Quantum bond vibrations in a C₁₄H₁₂ skeleton with two six-membered rings

In a Su–Schrieffer–Heeger model without Coulomb terms, 14 π electrons in all, each of spin ½, move on 14 carbon atoms, bonded along 1–2–3–4–5–6–7–8–9–10–11–12–3, 4–9, 5–13–14. The one-electron matrix h has −t on each of the 15 bonds, and each t is the coordinate of its own untruncated oscillator, with the potential (t − 1)²/κ and the quantum ω. In units of an unstrained bond's hopping, κ = 0.5 and ω = 0.1. Enclose the ground energy E, counted from the free oscillators' zero-point energy.

Bounds are rounded outwards (lower ones down, upper ones up), and both terms of a bond's energy are rounded so as to lower it. The tables' gaps come from the printed numbers.

At t = 1, det(x + h) = (x − 1)(x + 1)(x³ + x² − 2x − 1)(x³ − x² − 2x + 1)(x⁶ − 9x⁴ + 20x² − 9). The occupied Hückel levels are −2.416, −1.802, −1.600, −1.247, −1.000, −0.776, −0.445, which give −18.572. A Lewis structure that doubles 1–2, 3–12, 4–9, 5–6, 7–8, 10–11, 13–14, at t = 1.5, gives E ≤ −7·2.5 = −17.5.

At any geometry the electrons' energy is at least −tr|X|, with X = h − μ, and tr|X| ≤ tr(A + XA⁻¹X)/2 for every matrix A > 0. That is quadratic in the t's, so H lies above a set of softened harmonic oscillators. For μ = 0 and a diagonal A, each atom adds −A/2. A bond gains −ct², with c the mean of 1/A on its two atoms, and its ground energy is −c/(1 − κc) + (ω/2)(√(1 − κc) − 1).
A = 2, as in McClelland's bound, gives E ≥ −14·1 − 15(0.6667 + 0.0067) = −24.101. Better, take A = 1.4 on the two atoms with one bond, 1.9 on the eight atoms with two bonds and 2.3 on the four atoms with three bonds:
two bonds of type 1–2: c = 165/266, 1 − κc = 367/532, energy −0.8992 − 0.0085
four bonds of type 2–2: c = 10/19, 1 − κc = 14/19, energy −0.7143 − 0.0071
six bonds of type 2–3: c = 210/437, 1 − κc = 332/437, energy −0.6326 − 0.0065
three bonds of type 3–3: c = 10/23, 1 − κc = 18/23, energy −0.5556 − 0.0058
So E ≥ −(2·1.4 + 8·1.9 + 4·2.3)/2 − 2·0.9077 − 4·0.7214 − 6·0.6391 − 3·0.5614 = −23.8198.

From above, relaxing the bonds to t = 1 + κp, with p the bond order, moves the levels to −3.10, −2.36, −2.08, −1.69, −1.29, −1.14, −0.67, at an elastic cost of 3.061. From the unrounded levels, that determinant gives E ≤ −21.614, and mixing in states with one phonon and one electron–hole pair gives E ≤ −21.648 (20 ms). The unrounded levels' HOMO–LUMO gap goes from 0.890 to 1.339. The tables give upper minus lower bound relative to the upper bound's gain over Hückel, here 3.076. The choice A = |X|, with μ at the Fermi level, makes the inequality exact at one geometry. At the relaxed one its diagonal is 1.35, 1.79, 2.00, 1.99, 2.00, 1.70, 1.78, 1.68, 2.07, 1.68, 1.78, 1.70, 1.79, 1.35. The first two rows are worked above, and each later bound is a separate certificate with a full matrix A.
A | E ≥ | gap
a number | −24.101 | 80%
by number of bonds | −23.8198 | 71%
|X| with every t ≈ 1.31 | −21.870 | 7.2%
|X| at the relaxed geometry | −21.758 | 3.6%
optimized (6 ms) | −21.757 | 3.5%

At the relaxed geometry the comparison potential touches the true one and is convex, so for classical nuclei that geometry is the global minimum (to 10⁻⁶ in energy). The optimized A leaves frequencies of 0.75, 0.75, 0.75, 0.76, 0.78, 0.79, 0.80, 0.81, 0.82, 0.84, 0.85, 0.85, 0.87, 0.87, 0.88 times ω. Against the determinant it loses 0.143, 0.72% of that in the potential's minimum and 99.28% in zero-point energy, while the phonon admixture gains 0.034. Uncertified:
bonds | Hückel p | relaxed t | mean t in the lower bound
1–2, 13–14 | 0.90 | 1.46 | 1.46
2–3, 5–13 | 0.42 | 1.18 | 1.19
3–4, 4–5 | 0.52 | 1.26 | 1.26
3–12, 5–6 | 0.65 | 1.34 | 1.34
4–9 | 0.53 | 1.27 | 1.27
6–7, 11–12 | 0.62 | 1.30 | 1.30
7–8, 10–11 | 0.71 | 1.36 | 1.36
8–9, 9–10 | 0.55 | 1.27 | 1.27

one change | range of relaxed t | E ≥, relaxed A | E ≥, optimized A | E ≤ | gap
ω = 0.03 | as above | −21.658 | −21.657 | −21.624 | 1.1%
ω = 0.3 | as above | −22.045 | −22.036 | −21.708 | 10%
ω = 0.5 | as above | −22.332 | −22.308 | −21.759 | 17%
ω = 1 | as above | −23.050 | −22.961 | −21.864 | 33%
κ = 0.1 | 1.04 to 1.09 | −19.212 | −19.211 | −19.185 | 4.2%
κ = 0.2 | 1.08 to 1.18 | −19.849 | −19.849 | −19.800 | 4.0%
κ = 0.3 | 1.12 to 1.28 | −20.486 | −20.486 | −20.415 | 3.9%
κ = 1.2 | 1.37 to 2.14 | −26.209 | −26.206 | −25.993 | 2.9%
κ = 1.5 | 1.43 to 2.43 | −28.122 | −28.118 | −27.869 | 2.7%